Casimir bounds for spins 1/2 on a pentagonal antiprism

All 10 sites have spin s = 1/2. H = Σ J Sᵢ·Sⱼ over 20 bonds:
J = 2 on 1–6, 1–7, 2–7, 2–8, 3–8, 3–9, 4–9, 4–10, 5–6, 5–10
J = −1 on 1–2, 1–5, 2–3, 3–4, 4–5, 6–7, 6–10, 7–8, 8–9, 9–10
Bound E₀, the lowest of its 1024 energies, by splitting H into solvable pieces.

Bounds are rounded outwards (lower ones down, upper ones up). Gaps, the slack and its shares come from the printed numbers.

If H is a sum of pieces, E₀ is at least the sum of their lowest eigenvalues. S(A) sums the spins on the sites A, so S(A)² = Σ s(s+1) + 2Σ Sᵢ·Sⱼ. Two such spins of sizes a and b, coupled to c (written a ⊗ b → c), have S(A)·S(B) = [c(c+1) − a(a+1) − b(b+1)]/2. Images are under the 20 symmetries generated by (2 5)(3 4)(6 7)(8 10), (1 2)(3 5)(6 8)(9 10) and (1 6 5 10 4 9 3 8 2 7).

Minimizing each bond, E₀ ≥ −10×(1/2)×(1/2) − 10×2×(1/2)×(1/2 + 1) = −17.5. That would need S₁·S(6,7) = −2×0.75 = −1.5, below its minimum −1.

A star is a site with some of its neighbours. A linear program shares the couplings among stars:
  S₁·S(6,7) ≥ −(1/2)×(1 + 1) = −1 [10 images]
  −S₁·S₂ ≥ −(1/2)×(1/2) = −0.25; likewise S₁·S₅, S₂·S₃, S₃·S₄, S₄·S₅, S₆·S₇, S₆·S₁₀, S₇·S₈, S₈·S₉ and S₉·S₁₀
Pairs in several pieces get their full J: 2×1 = 2 on 1–6 (and pairs equivalent by symmetry). So E₀ ≥ −10×1 − 10×0.25 = −12.5. Triangles such as S(1,2,7)² gain nothing. Bicliques such as S(1,6)·S(5,7) gain nothing.

Any state's mean energy bounds E₀ from above. A collinear state with 6…10 down satisfies every bond and gives −10×0.5 − 10×0.25 = −7.5. In a coupled state Sᵢ acts as gᵢS(A) (projection theorem), with g = 1 at first. Joining A to B adds the energy K times the product S(A)·S(B), where K = Σ J gᵢgⱼ over the bonds between them:
  Align S(1,2) to 1: g = 1/2, inner bonds −1×0.25 = −0.25.
  Align S(8,9) to 1: g = 1/2, inner bonds −1×0.25 = −0.25.
  S(1,2) with S₇, 1 ⊗ 1/2 → 1/2: product (0.75 − 2 − 0.75)/2 = −1, K = 2×2×(1/2) = 2, energy −2; g scales by (2 − 1)/0.75 = 4/3 and −1/3.
  S(1,2,7) with S₅, 1/2 ⊗ 1/2 → 1: product (2 − 0.75 − 0.75)/2 = 0.25, K = −1×(2/3) = −2/3, energy −1/6; g scales by 1/2 and 1/2.
  S(1,2,5,7) with S₆, 1 ⊗ 1/2 → 1/2: product (0.75 − 2 − 0.75)/2 = −1, K = 2×(1/3) + 2×(1/2) − 1×(−1/6) = 11/6, energy −11/6; g scales by (2 − 1)/0.75 = 4/3 and −1/3.
  S₃ with S(8,9), 1/2 ⊗ 1 → 1/2: product (0.75 − 0.75 − 2)/2 = −1, K = 2×2×(1/2) = 2, energy −2; g scales by (0.75 − 1)/0.75 = −1/3 and 4/3.
  S(3,8,9) with S₁₀, 1/2 ⊗ 1/2 → 1: product (2 − 0.75 − 0.75)/2 = 0.25, K = −1×(2/3) = −2/3, energy −1/6; g scales by 1/2 and 1/2.
  S(1,2,5,6,7) with S(3,8,9,10), 1/2 ⊗ 1 → 1/2: product (0.75 − 0.75 − 2)/2 = −1, K = −1×(−1/6)×(4/9) + 2×(1/3)×(4/9) + 2×(1/2)×(2/3) − 1×(−1/3)×(1/2) − 1×(−2/9)×(1/3) = 23/18, energy −23/18; g scales by (0.75 − 1)/0.75 = −1/3 and 4/3.
  S(1,2,3,5…10) with S₄, 1/2 ⊗ 1/2 → 0: product (0 − 0.75 − 0.75)/2 = −0.75, K = −2×1×(−2/9) + 2×(4/9) + 2×(2/3) = 8/3, energy −2.
So E₀ ≤ −2×0.25 − 3×2 − 2×1/6 − 11/6 − 23/18 = −179/18, with S = 0.

method | certified E₀ | relative gap to −11.066
20 bonds | ≥ −17.500 | 58%
+ 110 stars | ≥ −12.500 | 13%
+ 10 triangles | ≥ −12.500 | 13%
+ 10 bicliques | ≥ −12.500 | 13%
+ mixtures of S(A)², S(B)², S(A)·S(B) (0.1 s) | ≥ −12.500 | 13%
SDP, ⟨O†O⟩ ≥ 0 for O linear in the spins (5 moments, <0.1 s) | ≥ −22.501 | 103%
SDP, O quadratic (51 moments, 0.1 s) | ≥ −11.090 | 0.22%
collinear | ≤ −7.500 | 32%
coupled | ≤ −9.944 | 10%
diagonalization (blocks ≤ 90, <0.1 s) | −11.067 to −11.066 | 0

Uncertified ⟨Sᵢ·Sⱼ⟩, averaged over images, in the ground state (coupled state in brackets): 0.214 (0.165) on 1–2, −0.447 (−0.415) on 1–6. The last split's slack, −11.066 + 12.5 = 1.434, divides among its pieces by how far their means in that state (from unrounded correlations) exceed their minima:
piece | mean | minimum | share with images
S₁·S(6,7) | −0.893 | −1 | 75%
−S₁·S₂ | −0.2136 | −0.25 | 25%

Diagonalization finds S = 0 for the ground state. It puts other total spins, led by 1, above −10.126, so at least 0.94 higher.